O(2) quantum rotors on the zigzag chain

Each site of the infinite zigzag chain (short bonds join i to i + 1, and long bonds i to i + 2) has a unit vector n with 2 components, whose squared angular momentum L² has levels l². A site has 2 short bonds and 2 long bonds.
H = ½ Σ L_i² − (1/3) Σ_short n_i·n_j − (1/12) Σ_long n_i·n_j.
Bound the ground-state energy per site, e.

Bounds are rounded outwards (lower ones down, upper ones up). Gaps come from the printed bounds.

Write the coupling as −(5/12)n·γn, where the matrix γ has 0.4 on short bonds and 0.1 on long bonds. Then −1 ≤ γ ≤ 1, and dropping L² gives e ≥ −5/12. Next give each bond the share |γ_ij| of its ends' kinetic energy. Its ground state is rotation invariant, and there it is |γ_ij| times the pendulum L² − (5/6) cos θ, with cos θ = n_i·n_j, which is tridiagonal on the zonal harmonics C_l, since cos θ C_l = ½(C_(l+1) + C_|l−1|). Its off-diagonal entries are negative, so putting any positive numbers in place of the C_l bounds it by the least ratio of a row's value to its C_l. Successive ratios C_l/C_(l−1) = 0.336, 0.0978, 0.0471, 1, 1, … give at least −0.281. The shares add up to ½ per site, so e ≥ −0.141.

Completing a square gives L_i² ≥ div F_i − F_i² for any tangent field F_i. For a matrix B = b(γ), let F_i be the part of (Bn)_i tangent to the sphere, and s = n_i·(Bn)_i. Then L_i² ≥ B_ii − s + s² − (Bn)_i², and s² − s ≥ −1/4. What is left of H is a quadratic form in unit vectors, which its extreme eigenvalue bounds, so
e ≥ ½ tr b − 1/8 − ½ max(b² + (5/6)γ),
with the trace taken per site and the maximum over −1 ≤ γ ≤ 1. Closed walks, with steps u = 0.4 and v = 0.1, give tr γ² = 2u² + 2v² = 0.34, tr γ³ = 6u²v = 0.096, tr γ⁴ = 6u⁴ + 24u²v² + 6v⁴ = 0.1926, tr γ⁵ = 40u⁴v + 60u²v³ = 0.112 and tr γ⁶ = 20u⁶ + 210u⁴v² + 180u²v⁴ + 20v⁶ = 0.13858, while tr γ = 0.
b = 0.817 − 0.51γ has tr b = 0.817 and b² + (5/6)γ = 0.667489 − (1/150000)γ + 0.2601γ² ≤ 0.9276, so e ≥ −0.181.
b = 0.919 − 0.525γ − 0.2γ² has tr b = 0.851 and b² + (5/6)γ = 0.844561 − (7897/60000)γ − 0.091975γ² + 0.21γ³ + 0.04γ⁴ ≤ 0.871, so e ≥ −0.135.
b = 0.927 − 0.47γ − 0.191γ² − 0.096γ³ has tr b ≈ 0.85284 and b² + (5/6)γ = 0.859329 − (5707/150000)γ − 0.133214γ² + 0.001556γ³ + 0.126721γ⁴ + 0.036672γ⁵ + 0.009216γ⁶ ≤ 0.8623, so e ≥ −0.130.
The spherical model's b = √(5/6 + 0.00296 − (5/6)γ) has tr b ≥ 0.8469 by Gauss quadrature, so e ≥ −0.120.

From above, independent rotors with |ψ|² = exp(κ cos θ) have ⟨cos θ⟩ = m(κ) = I₁(κ)/I₀(κ) and energy (1/8)κm − (5/12)m². At κ = 1.5, m = 0.5961 and e ≤ −0.036. Let h = (5/6)γn. The Jastrow state |ψ|² = exp(½β Σ n·h) has, by parts, the energy ((1/8)β − ½)⟨n·h⟩. Take β = 1.6. Given the neighbours, n·h has the mean |h|m(β|h|). As m(x)/x falls, |h| ≤ 5/6, and ⟨h²⟩ ≥ 17/72 by Griffiths' inequality, ⟨n·h⟩ ≥ (17/60)m(4/3) ≥ 0.1564, and e ≤ −0.046. If |ψ|² is the distribution of the directions of correlated Gaussian vectors, the bound is only −0.041.

The table collects the lower bounds, by the degree of b. Gaps to −0.046 are relative to the best trial state's |e|, 0.046.
method | e ≥ | gap | seconds
single bonds | −0.141 | 207% | –
degree 1 | −0.181 | 293% | 0.006
degree 2 | −0.135 | 193% | 0.009
degree 3 | −0.130 | 183% | 0.01
degree 5 | −0.124 | 170% | 0.02
degree 8 | −0.121 | 163% | 0.06
square root | −0.120 | 161% | 0.2
So −0.120 ≤ e ≤ −0.046. Second-order perturbation theory gives −(1/9 + 1/144)/2 ≈ −0.059, which isn't excluded. Spin waves give −5/12 + 1/2 × 0.844 ≈ 0.01, above a trial state.

With N components, the coupling scaled as N(N − 1), and the better lower bound's gap relative to the size of the upper bound:
N | factor | e ≥ (bonds) | e ≥ (square root) | e ≤ | state | gap
3 | 3 | −0.408 | −0.287 | −0.145 | Gaussian | 98%
5 | 10 | −1.318 | −0.815 | −0.549 | Gaussian | 48%
9 | 36 | −4.64 | −2.67 | −2.15 | Gaussian | 24%
16 | 120 | −15.30 | −8.44 | −7.49 | Gaussian | 13%
32 | 496 | −62.69 | −33.80 | −31.86 | Gaussian | 6.1%